Pairing of 14 active electrons in shells of a spherical metal cluster: quasi-spin bounds

Above ten frozen levels, the model keeps four levels (2f, 1i, 3p, 1j) at ε = 0, 0.2, 1, 2.7 (in model units), with room for Ω = 7, 13, 3, 15 time-reversed pairs. All 14 electrons are paired (seniority 0). With p_j pairs in level j, and S₊ = Σ S_j₊ creating a pair in any state,
H = 0.4 p₂ + 2 p₃ + 5.4 p₄ − G S₊S₋, G = 0.2.
Bound the lowest energy E in this sector.

Bounds are rounded outwards (lower ones down, upper ones up), and the terms that go into them to the safe side. Gaps come from the printed numbers, unless stated otherwise.

The levels are quasi-spins 7/2, 13/2, 3/2, 15/2, with S_j₊S_j₋ = p_j(Ω_j − p_j + 1). The Fermi sea p = (7, 0, 0, 0) gives E ≤ 0 − 0.2·(7·1) = −1.4. The total quasi-spin is ≤ 19, so its Casimir gives S₊S₋ ≤ 7·32 = 224 and E ≥ 0 − 0.2·224 = −44.8. The state φ that attains 224 fills each level to 7/38, and has energy (7/38)·92.2 − 44.8 ≤ −27.8.

Cooper pairs as bosons. Since p_j ≥ S_j₊S_j₋/Ω_j, Cauchy–Schwarz shows that each pair has at least the energy z, for any z < 0 with G Σ Ω_j/(2ε_j − z) ≤ 1. At z = −5.84 that sum is 0.2·(7/5.84 + 13/6.24 + 3/7.84 + 15/11.24) < 1, so E ≥ 7·(−5.84) ≥ −40.9.

Schur complement. The state φ draws 7 of 38 places without replacement, so its energy variance is (7·31/37)·[451.48/38 − (92.2/38)²] ≤ 35.16. Orthogonal to φ the quasi-spin is ≤ 18, so S₊S₋ ≤ 6·31 and H ≥ 0 − 0.2·186 = −37.2. With φ's energy rounded down, the lower root of (−27.82 − E)(−37.2 − E) = 35.16 gives E ≥ −40.1.

Two-level pieces. Write H as a sum of three pieces, each with one step of the spectrum and a share of G, so that E is at least the sum of their minima. With q pairs above level k, a piece is tridiagonal in q, for two quasi-spins that Perron–Frobenius makes maximal.
k | piece | quasi-spins | q | lowest ≥
1 | 0.4 q − 0.016 S₊S₋ | 7/2, 31/2 | 0 to 7 | −1.598
2 | 1.6 q − 0.064 S₊S₋ | 10, 9 | 0 to 7 | −10.467
3 | 3.4 q − 0.12 S₊S₋ | 23/2, 15/2 | 0 to 7 | −20.528
Piece 1 has diagonal (−0.112, −0.288, −0.4, −0.448, −0.432, −0.352, −0.208, 0) and off-diagonal −0.016·(√217, √720, √1305, √1792, 45, √1872, 35). Shifted by 1.598, its pivots are 1.49, 1.27, 1.05, 0.833, 0.615, 0.403, 0.202, 0.042 > 0.
Piece 2 has diagonal (−6.272, −5.312, −4.096, −2.624, −0.896, 1.088, 3.328, 5.824) and off-diagonal −0.064·(42, √3060, √3840, √4080, √3780, √2964, √1680). Shifted by 10.467, its pivots are 4.20, 3.43, 2.72, 2.06, 1.46, 0.930, 0.735, 6.9 > 0.
Piece 3 has diagonal (−14.28, −11.36, −7.96, −4.08, 0.28, 5.12, 10.44, 16.24) and off-diagonal −0.12·(√1785, √3024, √3705, √3840, √3465, √2640, √1449). Shifted by 20.528, its pivots are 6.25, 5.05, 3.95, 2.95, 2.05, 1.32, 2.19, 27 > 0.
Summing all three, E ≥ −32.60.

Barta. No off-diagonal element of H is positive, so E is at least the least local energy Hψ/ψ of any ψ > 0. With the amplitude Π x_j^p_j on each placement of the 7 pairs, Hψ/ψ = Σ 2ε_j p_j − G[7 + (Σ p_j/x_j)(Σ (Ω_j − p_j) x_j)]. For x = 1, 0.9359, 0.7406, 0.5194, the five lowest of the 100 fillings p and the highest are
(7, 0, 0, 0): 0 − 0.2·(7 + 7·22.1795) ≥ −32.452
(0, 0, 0, 7): 37.8 − 0.2·(7 + 13.4771·25.5437) ≥ −32.451
(0, 4, 3, 0): 7.6 − 0.2·(7 + 8.3248·23.2141) ≥ −32.451
(0, 7, 0, 0): 2.8 − 0.2·(7 + 7.4795·22.6282) ≥ −32.450
(6, 1, 0, 0): 0.4 − 0.2·(7 + 7.0685·22.2436) ≥ −32.446
(3, 0, 0, 4): 21.6 − 0.2·(7 + 10.7012·24.1019) ≥ −31.384
So E ≥ −32.452.

The projected BCS state (S₁₊ + 0.94 S₂₊ + 0.75 S₃₊ + 0.51 S₄₊)⁷|0⟩/7! has a squared norm of about 444913, the t⁷ coefficient of (1 + t)⁷ (1 + 0.8836 t)¹³ (1 + 0.5625 t)³ (1 + 0.2601 t)¹⁵. It has ⟨p⟩ ≈ 1.92, 3.25, 0.519, 1.31 and, from unrounded values, Σ 2ε_j⟨p_j⟩ ≤ 9.3865 and ⟨S₊S₋⟩ ≥ 206.7153, so E ≤ 9.3865 − 0.2·206.7153 ≤ −31.956. Barta's least and greatest local energies Hψ/ψ for a converged ψ > 0 (100 components, 10 ms) give −31.958 ≤ E ≤ −31.957, with ⟨p⟩ ≈ 1.93, 3.26, 0.517, 1.29. That upper bound is a gain of 30.557 on the sea, of which this projected state misses 0.0033%.

The column G = 0.2 gives the gap from each lower bound above to −31.957, as a share of that gain. The other two use their own gains, and retuned, unrounded bounds.
method | G = 0.05 | G = 0.2 | G = 0.8 | time
Casimir | 168% | 42% | 10% | <1 ms
bosons | 60% | 29% | 8.8% | 60 ms
Schur | 172% | 27% | 0.70% | <1 ms
two-level pieces | 27% | 2.1% | 0.11% | 20 ms
Barta | 7.5% | 1.6% | 0.13% | 30 ms